Magnetization steps of spins 1/2 on a 13-site fragment of the face-centred cubic lattice

All 13 sites have spin s = 1/2. H = Σ J Sᵢ·Sⱼ over 18 bonds:
J = 1 on 1–3, 1–4, 2–5, 2–6, 3–7, 4–8, 5–7, 6–8, 7–9, 7–11, 7–12, 8–10, 8–11, 8–13, 9–11, 10–11, 11–12, 11–13
Bound the lowest energy E(S) of each total spin. With M the total Sᶻ, which M are provably the ground state's in H − hM?

Bounds on E(S) are rounded outwards (lower ones down, upper ones up), and the largest ε is rounded up. Gaps, steps and percentages come from the printed numbers.

The polarized state has E(13/2) = 18×0.25 = 4.5. A magnon Σ uᵢS⁻ᵢ lowers this by ε if εuᵢ = Σⱼ J sⱼ(uᵢ − uⱼ). Here Σⱼ J sⱼ is 1 on {1…6,9,10,12,13}, 2.5 on {7,8} and 3 on {11}, which leads to ε(ε − 1/2)(ε − 1)⁴(ε − 3)(ε² − 2ε + 1/2)(ε⁴ − (17/2)ε³ + 24ε² − (99/4)ε + 13/2) = 0. The largest ε is the top root of ε⁴ − (17/2)ε³ + 24ε² − (99/4)ε + 13/2, just under 3.6381. Magnons are bosons whose hard cores and SᶻSᶻ repulsion (J > 0) only raise the energy, so E(13/2 − k) ≥ 4.5 − 3.6381k, and ε is the saturation field.

For S = 5/2, split H − (4/3)M into solvable pieces, whose minima add up to a lower bound. S(A) sums the spins on the sites A, and a ⊗ b → c gives the sizes of two spins and of their sum. M′ is a piece's own M:
  (1/2) S₁·S₃ − (1/2)M′ is least at 1/2 ⊗ 1/2 → 0: (1/2)×(−3/4) − (1/2)×0 = −3/8; likewise S₁·S₄, S₂·S₅ and S₂·S₆
  (1/2) S₃·S₇ − (1/2)M′ is least at 1/2 ⊗ 1/2 → 0: (1/2)×(−3/4) − (1/2)×0 = −3/8; likewise S₄·S₈, S₅·S₇ and S₆·S₈
  (1/2) S₁·S(3,4) − (1/3)M′ is least at 1/2 ⊗ 1 → 1/2: (1/2)×(−1) − (1/3)×(1/2) = −2/3; likewise S₂·S(5,6)
  (2/9) S₇·S(9,12) − (1/3)M′ is least at 1/2 ⊗ 1 → 1/2: (2/9)×(−1) − (1/3)×(1/2) = −7/18; likewise S₈·S(10,13)
  (2/9) S₇·S(3,5,9) is least at 1/2 ⊗ 3/2 → 1: (2/9)×(−5/4) = −5/18; likewise S₇·S(3,5,12), S₈·S(4,6,10) and S₈·S(4,6,13)
  (1/18) S₇·S(3,5,9,12) is least at 1/2 ⊗ 2 → 3/2: (1/18)×(−3/2) = −1/12; likewise S₈·S(4,6,10,13)
  (1/6) S₁₁·S(9,10,12) − (1/3)M′ is least at 1/2 ⊗ 3/2 → 1: (1/6)×(−5/4) − (1/3)×1 = −13/24; likewise S₁₁·S(9,10,13), S₁₁·S(9,12,13) and S₁₁·S(10,12,13)
  (1/4) S(7,9,11)² is least at spin 1/2: (1/4)×(3/4) = 3/16; likewise S(7,11,12)², S(8,10,11)² and S(8,11,13)²
Bonds in several pieces get their full J: 2×1/2 = 1 on 1–3, 7–11; 1/2 + 2×2/9 + 1/18 = 1 on 3–7, 7–9; 1/2 + 3×1/6 = 1 on 9–11 (and bonds equivalent by symmetry). The pieces' fields total 2×1/2 + 1/3 = 4/3 on 1…8; 4×1/3 = 4/3 on 9…13. Subtract the squares' s(s+1) terms, 9/4. The sum is −4×3/8 − 4×3/8 − 2×2/3 − 2×7/18 − 4×5/18 − 2×1/12 − 4×13/24 + 4×3/16 − 9/4 = −181/18, so at M = S, E(S) ≥ −181/18 + (4/3)S.

A moment bound minimizes ⟨H⟩ requiring only ⟨O†O⟩ ≥ 0 for spin polynomials O of a given degree (at degree 3, scalars and vectors on connected sites), and that S² acts as S(S+1) in the moments used. From degree 2 it also uses two facts about a sector's lowest state: ⟨[H, Sᵢ·Sⱼ×Sₖ]⟩ = 0, and ⟨[O, [H, O]]⟩ ≥ 0 for O = Σ c Sᵢ·Sⱼ. At S = 5/2 the sizes are 21 (<0.1 s), 353 (0.4 s) and 784 (0.8 s) moments. Certified bounds on E(S), with the pieces retuned for each S:
S | multiplets | magnons ≥ | pieces ≥ | degree 1 ≥ | degree 2 ≥ | degree 3 ≥ | trial ≤
11/2 | 12 | 0.861 | 0.462 | −6.574 | 0.861 | 0.861 | 0.862
9/2 | 65 | −2.777 | −2.579 | −8.311 | −1.736 | −1.715 | −1.711
7/2 | 208 | −6.415 | −4.834 | −9.574 | −3.586 | −3.487 | −3.451
5/2 | 429 | −10.053 | −6.723 | −10.378 | −4.973 | −4.894 | −4.851
3/2 | 572 | −13.691 | −6.750 | −10.012 | −5.842 | −5.810 | −5.800
1/2 | 429 | −17.329 | −6.750 | −9.299 | −5.457 | −5.363 | −5.274

Relative to the spectrum's width, about 4.5 + 5.8 = 10.3, the worst gaps to the trial energies are 117% for magnons (at S = 1/2), 18% for pieces (at S = 5/2), 72% for degree 1 (at S = 11/2), 1.8% for degree 2 (at S = 1/2) and 0.86% for degree 3 (at S = 1/2).

M = S is lowest wherever its trial energy − hS is below the lower bound − hS′ of every other spin S′. That proves these steps below saturation:
  M = 3/2 between h = 0 and −4.894 + 5.8 = 0.906
  M = 5/2 between h = −4.851 + 5.81 = 0.959 and −3.487 + 4.851 = 1.364
  M = 7/2 between h = −3.451 + 4.894 = 1.443 and −1.715 + 3.451 = 1.736
  M = 9/2 between h = −1.711 + 3.487 = 1.776 and 0.861 + 1.711 = 2.572
  M = 11/2 between h = 0.862 + 1.715 = 2.577 and 4.5 − 0.862 = 3.638
The widest of these, at 11/13 of the full M, spans 29% of the saturation field. With the upper and lower bounds swapped, the same test shows that S = 1/2 is never lowest at any h ≥ 0.